The Neumann gap of a polyomino of 24 squares

· · A · · · · · ·
B C D E · F · · ·
· G · H I J K · ·
· · · L · M N O ·
· P Q R · S · T U
V W · X · · · · ·

With ∂ψ/∂n = 0 on the boundary of these 24 unit squares, the continuum −∇² has λ₁ = 0. Bound λ₂. Refine the bounds with high-order elements.

Bounds are rounded outwards (lower ones down, upper ones up). Widths come from the printed bounds.

Let m be the mean of ψ on a square. Over adjacent pairs, Σ(m − m′)² ≤ ∫|∇ψ|², and the variance within the squares is at most ∫|∇ψ|²/π². Adding the variances between and within them gives 1/λ₂ ≤ 1/a + 1/π², where a is the gap of the squares' graph Laplacian.

Dropping MN leaves a tree. Join every pair of squares by its path. By Cauchy–Schwarz, 24/a is at most the largest total length of the paths through one link.

link | smaller side | sizes | each side's summed distances to it | total length
HI | FIJKMNOSTU | 10, 14 | 28, 41 | 10×14 + 14×28 + 10×41 = 942
IJ | FJKMNOSTU | 9, 15 | 19, 55 | 9×15 + 15×19 + 9×55 = 915
HL | LPQRVWX | 7, 17 | 17, 55 | 7×17 + 17×17 + 7×55 = 793
LR | PQRVWX | 6, 18 | 11, 72 | 6×18 + 18×11 + 6×72 = 738
EH | ABCDEG | 6, 18 | 11, 62 | 6×18 + 18×11 + 6×62 = 678
JK | KNOTU | 5, 19 | 10, 74 | 5×19 + 19×10 + 5×74 = 655
DE | ABCDG | 5, 19 | 6, 80 | 5×19 + 19×6 + 5×80 = 609
KN | NOTU | 4, 20 | 6, 93 | 4×20 + 20×6 + 4×93 = 572
QR | PQVW | 4, 20 | 6, 91 | 4×20 + 20×6 + 4×91 = 564
NO | OTU | 3, 21 | 3, 113 | 3×21 + 21×3 + 3×113 = 465
PQ | PVW | 3, 21 | 3, 111 | 3×21 + 21×3 + 3×111 = 459
CD | BCG | 3, 21 | 2, 100 | 3×21 + 21×2 + 3×100 = 405
OT | TU | 2, 22 | 1, 134 | 2×22 + 22×1 + 2×134 = 334
PW | VW | 2, 22 | 1, 132 | 2×22 + 22×1 + 2×132 = 330
JM | MS | 2, 22 | 1, 86 | 2×22 + 22×1 + 2×86 = 238
TU | U | 1, 23 | 0, 156 | 23 + 156 = 179
VW | V | 1, 23 | 0, 154 | 23 + 154 = 177
BC | B | 1, 23 | 0, 122 | 23 + 122 = 145
CG | G | 1, 23 | 0, 122 | 23 + 122 = 145
MS | S | 1, 23 | 0, 108 | 23 + 108 = 131
AD | A | 1, 23 | 0, 104 | 23 + 104 = 127
RX | X | 1, 23 | 0, 100 | 23 + 100 = 123
FJ | F | 1, 23 | 0, 88 | 23 + 88 = 111

So a ≥ 4/157 and λ₂ ≥ 0.0254. The full Laplacian has the diagonal (1, 1, 3, 3, 2, 1, 1, 3, 2, 4, 2, 2, 3, 3, 2, 2, 2, 3, 1, 2, 1, 1, 2, 1). With 0.0468 taken off it, the pivots are 0.953, 0.953, 1.90, 1.38, 1.23, 0.953, 0.110, 1.26, 1.16, 2.04, 1.46, 0.319, 1.68, 0.482, −0.121, 1.95, 1.44, 144, 0.689, 1.32, 0.193, 0.953, 0.134, 0.00018. Only O's is negative, so a > 0.0468 and λ₂ ≥ 0.0465. From above, try a bilinear ψ with these corner values:

  ·   ·   2   2   ·   ·   ·   ·   ·   ·
  2   2   2   2   1 −10 −10   ·   ·   ·
  2   2   2   2   0  −8 −11 −13   ·   ·
  ·   2   2   5   2  −9 −13 −15 −17   ·
  ·  21  19  13  11 −13 −14 −17 −18 −19
 23  22  20  16  15 −14 −14 −19 −19 −19
 23  22  22  16  16   ·   ·   ·   ·   ·

Summed from A to X, ∫|∇ψ|² = (0 + 0 + 0 + 0 + 16 + 24 + 0 + 76 + 552 + 88 + 48 + 472 + 84 + 52 + 28 + 30 + 178 + 88 + 4 + 16 + 4 + 6 + 16 + 4)/6 = 893/3, ∫ψ² = (144 + 144 + 144 + 144 + 64 + 3432 + 144 + 220 + 780 + 3826 + 6108 + 2398 + 5442 + 7858 + 10114 + 15144 + 10492 + 6850 + 6808 + 11998 + 12658 + 18228 + 16648 + 8932)/36 = 37180/9 and ∫ψ = 1. Without its mean, ψ gives λ₂ ≤ 0.0721. On triangles of diameter h, Crouzeix–Raviart elements with Liu's correction, and conforming linear ones, give these lower and upper bounds:

h | edges | lower | upper | width/upper | time
1 | 168 | 0.0535 | 0.0722 | 26% | 10 ms
1/2 | 624 | 0.0579 | 0.0654 | 11% | 30 ms
1/4 | 2400 | 0.0599 | 0.0629 | 4.8% | 60 ms
1/8 | 9408 | 0.0607 | 0.0620 | 2.1% | 0.5 s (also bounding λ₃ to λ₆)

The finest mesh also proves λ₃ ≥ ρ = 0.0851. For a normalized trial state u of energy Λ < ρ and a field σ with div σ = −Λu and σ·n = 0 on the walls, let η² = ∫|σ − ∇u|². Lehmann–Goerisch gives 1/λ₂ ≤ 1/Λ + ρη²/(Λ²(ρ − Λ)).

degree | triangles | η² | lower | upper Λ | width/upper | time
2 | 96 | 0.00236 | 0.0550 | 0.0630 | 13% | 30 ms
3 | 528, graded | 3.0×10⁻⁵ | 0.06124 | 0.061356 | 0.19% | 90 ms
4 | 960, graded | 8.4×10⁻⁷ | 0.0613319 | 0.0613350 | 0.0051% | 0.2 s